Whole electrons as constraints: arsine (AsH₃) as the As–H1 bond stretches, (8e, 7o)

The model geometry is C3v, with these bond lengths in Å: each As–H 1.52. Angle: H1–As–H2 92°. From there As–H1 is set to r = 1.52, 3, 3.8 and 4.9 Å, the pieces moving rigidly. At each point H is the Coulomb Hamiltonian of 8 electrons in the 7 active orbitals of a ¹A′ CASSCF/cc-pVDZ solution, with 14 inner orbitals (10 a′, 4 a″) kept full. This finite model is defined by its integrals in double precision, and its lower bounds say nothing about the continuum.

The active orbitals are rotated to diagonalize their Löwdin population on one side of the bond, A (As, H2 and H3), assigned to A if that exceeds ½, and made natural within each side. At 4.9 Å, A has orbitals 1, 2, 3, 4, 5 and 6 of these (Cs labels):
1 (a′): on As; As 4s 85%, H2/H3 1s 9%
2 (a′): σ(As–H2, As–H3); As 4p 60%, H2/H3 1s 39%
3 (a″): σ(As–H2, As–H3); H2/H3 1s 54%, As 4p 45%
4 (a′): As 4p
5 (a″): σ*(As–H2, As–H3); As 4p 54%, H2/H3 1s 45%
6 (a′): σ*(As–H2, As–H3); H2/H3 1s 48%, As 4p 34%
7 (a′): H1 1s

E(r) is H's lowest singlet eigenvalue, in millihartree (mEh) from −2235.950 hartree, and the stretching energy is E(4.9 Å) − E(1.52 Å). Do the density-matrix lower bounds share out fractions of an electron, and what does it buy to forbid that?

Energy bounds are rounded outwards (lower ones down, upper ones up). The gaps and percentages that follow come from the printed numbers.

⟨H⟩ is linear in the one- and two-electron density matrices (the moments), so its minimum under conditions that every state obeys is a lower bound, here certified in interval arithmetic. The minimizing moments are called the optimum. With annihilators a, occupations n = a†a and their total N, ⟨B†B⟩ ≥ 0 for any linear combination B of monomials aa (D), a†a† (Q) or a†a (G). For aaa (T1) or a†aa (T2), the three-electron terms cancel in ⟨B†B + BB†⟩ ≥ 0. The moments are spin-invariant, and obey the sum rules ⟨X(N − 8)⟩ = ⟨XS_z⟩ = 0 for X = 1 or a†a.

A count K, meaning a sum of occupations with integer coefficients, has integer eigenvalues, so ⟨(K − j)(K − j − 1)⟩ ≥ 0 for every whole j. This cut is linear in the moments. It says that if ⟨K⟩ has the fractional part f, then K's variance is at least f(1 − f), where G only asks for 0.

Full CI gives a numerically exact trial state Ψ, and a stretching energy of 107.49 mEh. Each lower bound below is followed by its gap to the trial energy, as a share of that. N_A counts the active electrons on A, and is listed by its mean and variance (rounded and uncertified).
r | E ≤ | N_A in Ψ | E ≥ by DQG | its N_A | E ≥ by DQG+T1+T2 | its N_A
1.52 Å | −0.224 | 6.968, 0.391 | −5.93 (5.3%) | 6.966, 0.384 | −0.265 (0.038%) | 6.968, 0.391
3 Å | 96.385 | 6.973, 0.069 | 89.34 (6.6%) | 6.969, 0.071 | 96.314 (0.066%) | 6.972, 0.069
3.8 Å | 105.942 | 6.995, 0.009 | 99.31 (6.2%) | 6.994, 0.011 | 105.882 (0.056%) | 6.995, 0.010
4.9 Å | 107.266 | 7.000, 0.000 | 100.87 (6.0%) | 6.999, 0.001 | 107.214 (0.048%) | 7.000, 0.000
At 4.9 Å neither optimum clearly breaks the cut for N_A, but other counts can still be too sharp.

At 4.9 Å, Ψ has the leading weights |2221001⟩ 0.965, |2111111⟩ 0.012, |2201201⟩ 0.0061, |2201021⟩ 0.0032 (digits are occupations), and the mean occupations 1.99, 1.97, 1.97, 1.00, 0.04, 0.03, 1.00. The DQG optimum has 1.98, 1.97, 1.96, 1.02, 0.04, 0.03, 1.00. A search over coefficients 0 and ±1 now adds, at first one at a time, cuts that are violated by over 0.001 (n with no arrow counts both spins). Each line describes the optimum under the cuts above it, only the first few are shown, and a sum marked ≈ was taken before rounding. From DQG, each line's cut is the best of up to six tried.

From DQG, where E ≥ 100.87:
K = n₁↑ + n₄↑ + n₇↑ − n₁↓ − n₄↓ has the mean 0.5003 and the variance 0.2421, below 0.5003×0.4997 = 0.2500 (in Ψ, 0.5001 and 0.2546). Imposing ⟨K(K − 1)⟩ ≥ 0 gives E ≥ 101.10, with 3.6% of the gap closed.
K = n₂↑ + n₃↑ + n₇↑ − n₂↓ − n₃↓ has the mean 0.5004 and the variance 0.2460, below 0.5004×0.4996 = 0.2500 (in Ψ, 0.5001 and 0.2518). Imposing ⟨K(K − 1)⟩ ≥ 0 gives E ≥ 101.13, with 4.1% of the gap closed so far.
K = n₅↑ + n₆↑ + n₇↑ − n₅↓ − n₆↓ has the mean 0.5004 and the variance 0.2458, below 0.5004×0.4996 = 0.2500 (in Ψ, 0.5001 and 0.2516). Imposing ⟨K(K − 1)⟩ ≥ 0 gives E ≥ 101.23, with 5.6% of the gap closed so far.
K = n₄ + n₇ has the mean 2.0163 and the variance 0.0130, below 0.0163×0.9837 = 0.0160 (in Ψ, 2.0000 and 0.0000). Imposing ⟨(K − 2)(K − 3)⟩ ≥ 0 gives E ≥ 101.27, with 6.3% of the gap closed so far.

At 3 Å, the orbitals are 1 [on As, a′], 2 [σ(As–H2, As–H3), a′], 3 [σ(As–H2, As–H3), a″], 4 [As 4p, a′], 5 [σ*(As–H2, As–H3), a″], 6 [σ*(As–H2, As–H3), a′] and 7 [H1 1s, a′], with the first 6 on A. Ψ has the leading weights |2221001⟩ 0.898, |2220002⟩ 0.045, |2222000⟩ 0.020, |2111111⟩ 0.011, and the mean occupations 1.99, 1.97, 1.97, 0.98, 0.04, 0.03, 1.03. The DQG optimum has 1.98, 1.97, 1.96, 0.99, 0.04, 0.03, 1.03.

From DQG, where E ≥ 89.34:
K = n₁↑ + n₂↑ + n₃↑ + n₅↓ + n₆↓ has the mean 2.9911 and the variance 0.0065, below 0.9911×0.0089 = 0.0088 (in Ψ, 2.9987 and 0.0030). Imposing ⟨(K − 2)(K − 3)⟩ ≥ 0 gives E ≥ 89.42, with 1.1% of the gap closed.
K = n₁↑ + n₄↑ + n₇↑ − n₁↓ − n₄↓ has the mean 0.5154 and the variance 0.2471, below 0.5154×0.4846 = 0.2498 (in Ψ, 0.5137 and 0.2545). Imposing ⟨K(K − 1)⟩ ≥ 0 gives E ≥ 89.44, with 1.4% of the gap closed so far.

The lower bounds after up to 14 such cuts each (at most 12 a round), with the share of each gap that the cut for N_A alone closes, and that all of them close (– if the search found none violated by over 0.001 at the start, or there was no gap):
r | DQG and cuts | N_A alone | all cuts | DQG+T1+T2 and cuts | N_A alone | all cuts
1.52 Å | −5.93 (5.3%) | – | 0% | −0.265 (0.038%) | – | –
3 Å | 89.44 (6.5%) | – | 1.4% | 96.314 (0.066%) | – | –
3.8 Å | 99.62 (5.9%) | – | 4.7% | 105.882 (0.056%) | – | –
4.9 Å | 101.30 (5.6%) | – | 6.7% | 107.214 (0.048%) | – | –

At 4.9 Å, DQG with cuts (9.7 s, the whole search included) is still looser than DQG+T1+T2 without (3.4 s). In this orbital space the stretching energy is at least 100.87 − (−0.224) = 101.094 mEh by DQG, and at least 107.214 − (−0.224) = 107.438 by DQG+T1+T2.